Ground-state bootstrap of a ring of double wells

On the whole of ℝ⁴, with ħ = 1, H = ½(p_x² + p_y² + p_z² + p_w²) + V and
  V = −0.5(x² + y² + z² + w²) + 0.1(x⁴ + y⁴ + z⁴ + w⁴) + 0.25[(x − w)² + (x − y)² + (y − z)² + (z − w)²].
Bound the ground energy E₀ on both sides.

Bounds, including derived ones, are rounded outwards (lower ones down, upper ones up). Widths, growth factors and percentages come from the printed numbers.

Expanded, V = 0.1x⁴ + 0.1y⁴ + 0.1z⁴ + 0.1w⁴ − 0.5xy − 0.5xw − 0.5yz − 0.5zw. The ground state is invariant under (x, y, z, w) → (−x, −y, −z, −w), (y, w) → (w, y), (x, z) → (z, x) and (x, y, z, w) → (y, x, w, z). The partial derivatives of V are
  V_x = 0.4x³ − 0.5y − 0.5w
  V_y = 0.4y³ − 0.5x − 0.5z
  V_z = 0.4z³ − 0.5y − 0.5w
  V_w = 0.4w³ − 0.5x − 0.5z
Stationarity, ⟨[H, O]⟩ = 0, gives
  O = xp_x: ⟨p_x²⟩ = 0.4⟨x⁴⟩ − 0.5⟨xy⟩ − 0.5⟨xw⟩
So E₀ = ⟨ε⟩, with ε = 0.3x⁴ + 0.3y⁴ + 0.3z⁴ + 0.3w⁴ − xy − xw − yz − zw.

Every state has ⟨O†O⟩ ≥ 0, and the ground state also has ⟨O†[H, O]⟩ ≥ 0, as O cannot lower its energy. For O = ∂_x + W, with a polynomial W, these are ⟨P⟩ ≥ 0 and ⟨N⟩ ≥ 0, where
  P = xV_x + W² − W_x, N = ½V_xx − 2WV_x + 0.5|∇W|², and likewise in the other variables.

From below:
  O = ∂_x + 0.9x − 0.3y − 0.1z − 0.3w: P₁ = 0.4x⁴ + 0.81x² − 1.04xy − 0.18xz − 1.04xw + 0.09y² + 0.06yz + 0.18yw + 0.01z² + 0.06zw + 0.09w² − 0.9
  O = ∂_y − 0.3x + 0.9y − 0.3z − 0.1w: P₂ = 0.4y⁴ + 0.09x² − 1.04xy + 0.18xz + 0.06xw + 0.81y² − 1.04yz − 0.18yw + 0.09z² + 0.06zw + 0.01w² − 0.9
  O = ∂_z − 0.1x − 0.3y + 0.9z − 0.3w: P₃ = 0.4z⁴ + 0.01x² + 0.06xy − 0.18xz + 0.06xw + 0.09y² − 1.04yz + 0.18yw + 0.81z² − 1.04zw + 0.09w² − 0.9
  O = ∂_w − 0.3x − 0.1y − 0.3z + 0.9w: P₄ = 0.4w⁴ + 0.09x² + 0.06xy + 0.18xz − 1.04xw + 0.01y² + 0.06yz − 0.18yw + 0.09z² − 1.04zw + 0.81w² − 0.9
  ε − 0.5P₁ − 0.5P₂ − 0.5P₃ − 0.5P₄ = 0.1x⁴ + 0.1y⁴ + 0.1z⁴ + 0.1w⁴ − 0.5x² − 0.02xy − 0.02xw − 0.5y² − 0.02yz − 0.5z² − 0.02zw − 0.5w² + 1.8
This equals −0.95 + Σ vᵀGv, where the positive pivots of G's Gaussian elimination show that it is a sum of squares:
  v = (w², z², y², x², 1), G = [0.1, 0, 0, 0, −0.2602; 0, 0.1, 0, 0, −0.2602; 0, 0, 0.1, 0, −0.2602; 0, 0, 0, 0.1, −0.2602; −0.2602, −0.2602, −0.2602, −0.2602, 2.75], pivots ≈ 0.10, 0.10, 0.10, 0.10, 0.042
  v = (w, z, y, x), G = [0.0204, −0.01, 0, −0.01; −0.01, 0.0204, −0.01, 0; 0, −0.01, 0.0204, −0.01; −0.01, 0, −0.01, 0.0204], pivots ≈ 0.020, 0.015, 0.014, 0.0015
Hence E₀ ≥ −0.95.

From above:
  O = ∂_x + 1.1x − 0.1y − 0.1z − 0.1w: N₅ = −0.88x⁴ + 0.08x³y + 0.08x³z + 0.08x³w + 0.6x² + 1.1xy + 1.1xw − 0.1y² − 0.1yz − 0.2yw − 0.1zw − 0.1w² + 0.62
  O = ∂_y − 0.1x + 1.1y − 0.1z − 0.1w: N₆ = 0.08xy³ − 0.88y⁴ + 0.08y³z + 0.08y³w − 0.1x² + 1.1xy − 0.2xz − 0.1xw + 0.6y² + 1.1yz − 0.1z² − 0.1zw + 0.62
  O = ∂_z − 0.1x − 0.1y + 1.1z − 0.1w: N₇ = 0.08xz³ + 0.08yz³ − 0.88z⁴ + 0.08z³w − 0.1xy − 0.1xw − 0.1y² + 1.1yz − 0.2yw + 0.6z² + 1.1zw − 0.1w² + 0.62
  O = ∂_w − 0.1x − 0.1y − 0.1z + 1.1w: N₈ = 0.08xw³ + 0.08yw³ + 0.08zw³ − 0.88w⁴ − 0.1x² − 0.1xy − 0.2xz + 1.1xw − 0.1yz − 0.1z² + 1.1zw + 0.6w² + 0.62
  −ε − 0.5N₅ − 0.5N₆ − 0.5N₇ − 0.5N₈ = 0.14x⁴ − 0.04x³y − 0.04x³z − 0.04x³w − 0.04xy³ − 0.04xz³ − 0.04xw³ + 0.14y⁴ − 0.04y³z − 0.04y³w − 0.04yz³ − 0.04yw³ + 0.14z⁴ − 0.04z³w − 0.04zw³ + 0.14w⁴ − 0.2x² + 0.2xz − 0.2y² + 0.2yw − 0.2z² − 0.2w² − 1.24
This is −1.78 plus a sum of squares, whose exact Gram matrix has size 11.
Hence E₀ ≤ 1.78.

Give weight 1 to x, y, z and w and weight 2 to each momentum. Both conditions, for all O up to a total weight, and stationarity, for products of two such O, form a semidefinite program in the moments. Its least and greatest ⟨H⟩ bound E₀, and its duals are checked exactly. The width between the bounds is relative to the zero-point energy, E₀ − min V ≈ 3.11.

constraints | free moments | lower | upper | width | seconds
⟨V⟩ with position moments only | 11 | −2.5001 | none | — | 0.04
weight 2, without ⟨O†[H, O]⟩ ≥ 0 | 11 | −0.78 | none | — | 0.07
weight 2 (19 operators) | 11 | −0.78 | 1.58 | 0.76 | 0.1
weight 3 (55 operators) | 32 | 0.543 | 1.00 | 0.15 | 0.5
weight 4 (140 operators) | 77 | 0.6015 | 0.689 | 0.028 | 2
weight 5 (316 operators) | 174 | 0.60723 | 0.624 | 0.0054 | 19

Trial states give E₀ ≤ 0.684 (Hartree product) and E₀ ≤ 0.60748 (26 oscillator states a variable). The bootstrap's upper bound passes the first at weight 5.

With constraints left out at weight 4, each bound's distance from the opposite end of the best interval, [0.60723, 0.60748], grows by the factor in brackets:

restriction | lower | upper
momenta appear in no product | 0.44 (×28) | 1.39 (×9.6)
no product of two momenta | 0.589 (×3.1) | 0.73 (×1.5)
no O above weight 2 mixes variables | 0.557 (×8.4) | 0.87 (×3.2)
⟨O†O⟩ only without momenta | 0.41 (×33) | 0.90 (×3.6)
⟨O†O⟩ only to weight 3 | 0.579 (×4.8) | 0.80 (×2.4)

The same constraints bound other means. The further columns are uncertified.

mean of | certified at weight 4 | a loose optimum at weight 2, without ⟨O†[H, O]⟩ ≥ 0 | Hartree product state
x² | [1.46, 1.78] | 2.508 | 1.82
xy | [1.08, 1.45] | 2.08 | 1.46
yw | [1.02, 1.41] | 2.01 | 1.46
x⁴ | [4.1, 5.4] | 6.292 | 5.44
p_x² | [0.58, 0.69] | 0.43 | 0.71

The loose optimum has ⟨x⁴⟩/⟨x²⟩² = 1.00, as if |x| took a single value, while the true ratio is in [1.2, 2.6]. A Gaussian with variances 0.34, 0.34, 0.34 and 0.34, centred at (1.2, 1.2, 1.2, 1.2), gives E₀ ≤ 0.734, above the best upper bound by 4.1% of the zero-point energy. The harmonic approximation min V + ½Σω, with min V ≈ −2.5 and ω ≈ 1.41, 1.73, 1.73, 2, gives 0.935, which is provably too high.